Temple and Lehmann bounds for the Haken exciton potential in the s wave

In the continuum in three dimensions, H = −½∇² + V(r) in atomic units, with V(r) = −(1 + 0.25(e^(−0.5r) + e^(−r)))/r. Bound the lowest level E with ℓ = 0, using N-term polynomials in r times r e^(−1.5r) or in r² times r e^(−0.6r²) as reduced radial functions. Errors are relative to the binding energy.

Bounds are rounded outwards (lower ones down, upper ones up), and Temple's parameter ρ is rounded down. Errors and the gap come from the printed numbers; errors marked "under" are worst cases, rounded up.

Temple's bound, E ≥ ⟨H⟩ − σ²/(ρ − ⟨H⟩) with σ² = ⟨H²⟩ − ⟨H⟩², follows from (H − E)(H − ρ) ≥ 0. It needs a ρ above ⟨H⟩ and no higher than the rest of this sector's spectrum. Interval arithmetic shows V ≥ −1.5/r. That Coulomb potential, a constant plus ½[−b/r] with b = 3, adds ½[−b²/(2n + 2)²] to that constant for n nodes. It therefore has its second level at ½[−(3/4)²] ≈ −0.2813, so take ρ = −0.29. For reference, node counting gives −0.863200384 < E < −0.863200383. The tables give the N-term Ritz upper bound, that state's variance and Temple bound, and Lehmann's lower bound. Brackets give errors from the middle of the node count's interval.

For u = r e^(−1.5r), Hu/u = 0.5/r − 1.125 − 0.25e^(−0.5r)/r − 0.25e^(−r)/r. ⟨1/r⟩ = 3/2 = 1.5, ⟨e^(−0.5r)/r⟩ = 54/49 ≈ 1.1020408 and ⟨e^(−r)/r⟩ = 27/32 = 0.84375, so ⟨H⟩ ≈ −0.8614477. The square is 0.25/r² − 1.125/r + 1.265625 − 0.25e^(−0.5r)/r² + 0.5625e^(−0.5r)/r − 0.1875e^(−r)/r² + 0.5625e^(−r)/r + 0.125e^(−1.5r)/r² + 0.0625e^(−2r)/r², so ⟨H²⟩ ≈ 1.1250000 − 1.6875000 + 1.2656250 − 0.9642857 + 0.6198980 − 0.6328125 + 0.4746094 + 0.3750000 + 0.1687500 ≈ 0.744284 and σ² ≈ 0.002192. Temple subtracts 0.002192/0.5714 ≈ 0.003836.
With u normalized and ru added, the matrices of 1, H and H² are S ≈ [[1, 1], [1, 1.33333]], H ≈ [[−0.861448, −0.887903], [−0.887903, −0.714045]] and G ≈ [[0.744284, 0.743891], [0.743891, 2.41729]]. From the unrounded entries, Ritz's equation is λ² + 0.2605079λ − 0.5197779 ≈ 0. Lehmann's bound, the best Temple bound in the span, is the root below ρ of det(G − ρH − λ(H − ρS)), here λ² − 4.948468λ − 5.024920 ≈ 0.
N | Ritz | its σ² | its Temple bound | Lehmann
1 | −0.8614 (0.21%) | 0.00219 | −0.8653 (0.24%) | −0.8653 (0.24%)
2 | −0.86288 (0.037%) | 0.00386 | −0.8697 (0.75%) | −0.8645 (0.15%)
3 | −0.8631971 (0.00038%) | 0.0000952 | −0.86337 (0.020%) | −0.863228 (0.0032%)
4 | −0.86319990 (0.000056%) | 0.0000153 | −0.863227 (0.0031%) | −0.8632037 (0.00038%)
6 | −0.8632003806 (under 4×10⁻⁷%) | 1.46×10⁻⁷ | −0.86320064 (0.000030%) | −0.863200410 (3.1×10⁻⁶%)
At N = 6 (0.1 s), the Ritz state's innermost 1% of probability carries 88% of σ², and its outermost 1% carries 1%. The node count's ρ = −0.161 would take Lehmann's bound to −0.863200395 (1.3×10⁻⁶%).

For u = r e^(−0.6r²), Hu/u = −1/r + 1.8 − 0.72r² − 0.25e^(−0.5r)/r − 0.25e^(−r)/r. ⟨1/r⟩ = 0.4√30/√π ≈ 1.23607745, ⟨r²⟩ = 5/4 = 1.25, ⟨e^(−0.5r)/r⟩ ≈ 0.842669059 and ⟨e^(−r)/r⟩ ≈ 0.597351247, so ⟨H⟩ ≈ −0.696083. The square is 1/r² − 3.6/r + 3.24 + 1.44r − 2.592r² + 0.5184r⁴ + 0.5e^(−0.5r)/r² − 0.9e^(−0.5r)/r + 0.36r e^(−0.5r) + 0.5625e^(−r)/r² − 0.9e^(−r)/r + 0.36r e^(−r) + 0.125e^(−1.5r)/r² + 0.0625e^(−2r)/r², so ⟨H²⟩ ≈ 2.40000 − 4.44988 + 3.24000 + 1.48329 − 3.24000 + 1.35000 + 0.94418 − 0.75840 + 0.20696 + 0.86228 − 0.53762 + 0.12073 + 0.15960 + 0.06789 ≈ 1.8490 and σ² ≈ 1.3645. Temple subtracts 1.3645/0.40608 ≈ 3.360.
Adding r²u gives S ≈ [[1, 1.25], [1.25, 2.60417]], H ≈ [[−0.696083, −0.882625], [−0.882625, −0.30753]] and G ≈ [[1.84904, 1.16608], [1.16608, 2.96393]]. From the unrounded entries, Ritz's equation is λ² − 0.0828644λ − 0.542362 ≈ 0. Lehmann's is λ² + 1.14249λ − 8.63734 ≈ 0.
N | Ritz | its σ² | its Temple bound | Lehmann
1 | −0.696 (19%) | 1.365 | −4.06 (370%) | −4.06 (370%)
2 | −0.69618 (19%) | 1.346 | −4.01 (365%) | −3.57 (314%)
3 | −0.7899 (8.5%) | 1.288 | −3.37 (290%) | −2.56 (197%)
4 | −0.793 (8.1%) | 1.345 | −3.47 (302%) | −2.47 (186%)
6 | −0.820 (5.0%) | 1.35 | −3.37 (290%) | −2.16 (150%)
8 | −0.833 (3.5%) | 1.336 | −3.30 (282%) | −2.00 (132%)
At N = 8 (1.7 s), the Ritz state's innermost 1% of probability carries 82% of σ², and its outermost 1% carries 1%.

With ρ = −0.29, the tables give at best −0.863200410 ≤ E ≤ −0.8632003806, a gap of 3.4×10⁻⁶%.